Ten impenetrable particles of unequal masses

Point particles of masses 4, 3, 6, 4, 6, 6, 4, 2, 2 and 6 keep that order in a hard box of length 1. H = −Σ(1/mᵢ)∂ᵢ², and ψ vanishes at every contact, so this is a billiard in a 10-simplex. Bound its ground energy E, in units of π².

Bounds are rounded outwards (lower ones down, upper ones up). Percentages come from the printed bounds.

Equal masses m are free fermions with E = 385/m, and adding mass lowers E, so 385/6 ≤ E ≤ 385/2.

Let s₀, …, s₁₀ be the gaps. Their product φ is positive, and its local energy Hφ/φ, whose minimum is a lower bound (Barta), is 1/(2s₀s₁) + 2/(3s₁s₂) + 1/(3s₂s₃) + 1/(2s₃s₄) + 1/(3s₄s₅) + 1/(3s₅s₆) + 1/(2s₆s₇) + 1/(s₇s₈) + 1/(s₈s₉) + 1/(3s₉s₁₀). Apply AM–GM with the weights (8, 7, 5, 7, 5, 5, 6, 8, 8, 6)/65. The resulting monomial is least at s = (8, 15, 12, 12, 12, 10, 11, 14, 16, 14, 6)/130, so π²E ≥ 8×65³/(6⁶·8⁸·10¹⁰·11¹¹·12³⁶·14²⁸·15¹⁵·16³²·21⁷·24⁶·28⁷·30¹⁵·32⁸·36⁶)^(1/65), or E ≥ 60.73.

Dropping the kinetic energy of every (k + 1)-th particle turns it into a wall that may stand anywhere. A block between walls costs e/length², and by Hölder the blocks together cost at least (Σ∛e)³. Unequal blocks are triangles and tetrahedra, certified by finite elements. Their e and all cube roots are rounded down.

k | frozen particles | blocks' masses and e | cost
1 | 1, 3, 5, 7, 9 | (3) 1/3; (4) 1/4; (6) 1/6; (2) 1/2; (6) 1/6 | (0.693 + 0.629 + 0.550 + 0.793 + 0.550)³ ≥ 33.23
1 | 2, 4, 6, 8, 10 | (4) 1/4; (6) 1/6; (6) 1/6; (4) 1/4; (2) 1/2 | (0.629 + 0.550 + 0.550 + 0.629 + 0.793)³ ≥ 31.28
2 | 1, 4, 7, 10 | (3, 6) 1.214; (6, 6) 5/6; (2, 2) 5/2 | (1.066 + 0.941 + 1.357)³ ≥ 38.06
2 | 2, 5, 8 | (4) 1/4; (6, 4) 1.031; (6, 4) 1.031; (2, 6) 1.555 | (0.629 + 1.010 + 1.010 + 1.158)³ ≥ 55.17
2 | 3, 6, 9 | (4, 3) 1.450; (4, 6) 1.031; (4, 2) 1.821; (6) 1/6 | (1.131 + 1.010 + 1.221 + 0.550)³ ≥ 59.86
3 | 1, 5, 9 | (3, 6, 4) 3.506; (6, 4, 2) 4.058; (6) 1/6 | (1.519 + 1.595 + 0.550)³ ≥ 49.18
3 | 2, 6, 10 | (4) 1/4; (6, 4, 6) 2.662; (4, 2, 2) 5.629 | (0.629 + 1.385 + 1.778)³ ≥ 54.52
3 | 3, 7 | (4, 3) 1.450; (4, 6, 6) 2.713; (2, 2, 6) 5.063 | (1.131 + 1.394 + 1.717)³ ≥ 76.33
3 | 4, 8 | (4, 3, 6) 3.381; (6, 6, 4) 2.713; (2, 6) 1.555 | (1.500 + 1.394 + 1.158)³ ≥ 66.52

Each particle moves in k of its k + 1 rows, so E ≥ 33.23 + 31.28 ≥ 64.51, E ≥ (38.06 + 55.17 + 59.86)/2 ≥ 76.54 and E ≥ (49.18 + 54.52 + 76.33 + 66.52)/3 ≥ 82.18. From above, try Πsᵃ, with a power a for each gap.

gap | adjacent Σ1/m | a | Σ(1/m)/(2a − 1) | mean s
s₀ | 1/4 | 5/4 | 1/6 | 3.5/44 = 0.080
s₁ | 1/4 + 1/3 = 7/12 | 3/2 | 7/24 | 4/44 = 0.091
s₂ | 1/3 + 1/6 = 1/2 | 3/2 | 1/4 | 4/44 = 0.091
s₃ | 1/6 + 1/4 = 5/12 | 3/2 | 5/24 | 4/44 = 0.091
s₄ | 1/4 + 1/6 = 5/12 | 3/2 | 5/24 | 4/44 = 0.091
s₅ | 1/6 + 1/6 = 1/3 | 5/4 | 2/9 | 3.5/44 = 0.080
s₆ | 1/6 + 1/4 = 5/12 | 3/2 | 5/24 | 4/44 = 0.091
s₇ | 1/4 + 1/2 = 3/4 | 7/4 | 3/10 | 4.5/44 = 0.102
s₈ | 1/2 + 1/2 = 1 | 2 | 1/3 | 5/44 = 0.114
s₉ | 1/2 + 1/6 = 2/3 | 7/4 | 4/15 | 4.5/44 = 0.102
s₁₀ | 1/6 | 1 | 1/6 | 3/44 = 0.068

With Σ(2a + 1) = 44 and the fourth column's sum, Dirichlet's integral gives π²E ≤ 43×42×(118/45)/4. A polynomial factor improves on it:

degree | terms | E ≤ | excess over 82.18 | time
0 | 1 | 120.0 | 46% | 8 ms
1 | 11 | 119.2 | 45% | 8 ms
2 | 66 | 110.4 | 34% | 20 ms
3 | 286 | 108.2 | 32% | 0.2 s

So 82.18 ≤ E ≤ 108.2, where the lower bound is that of k = 3. The last trial state has the mean gaps (0.073, 0.096, 0.092, 0.087, 0.087, 0.081, 0.088, 0.107, 0.118, 0.103, 0.065), which as rounded add up to 0.997.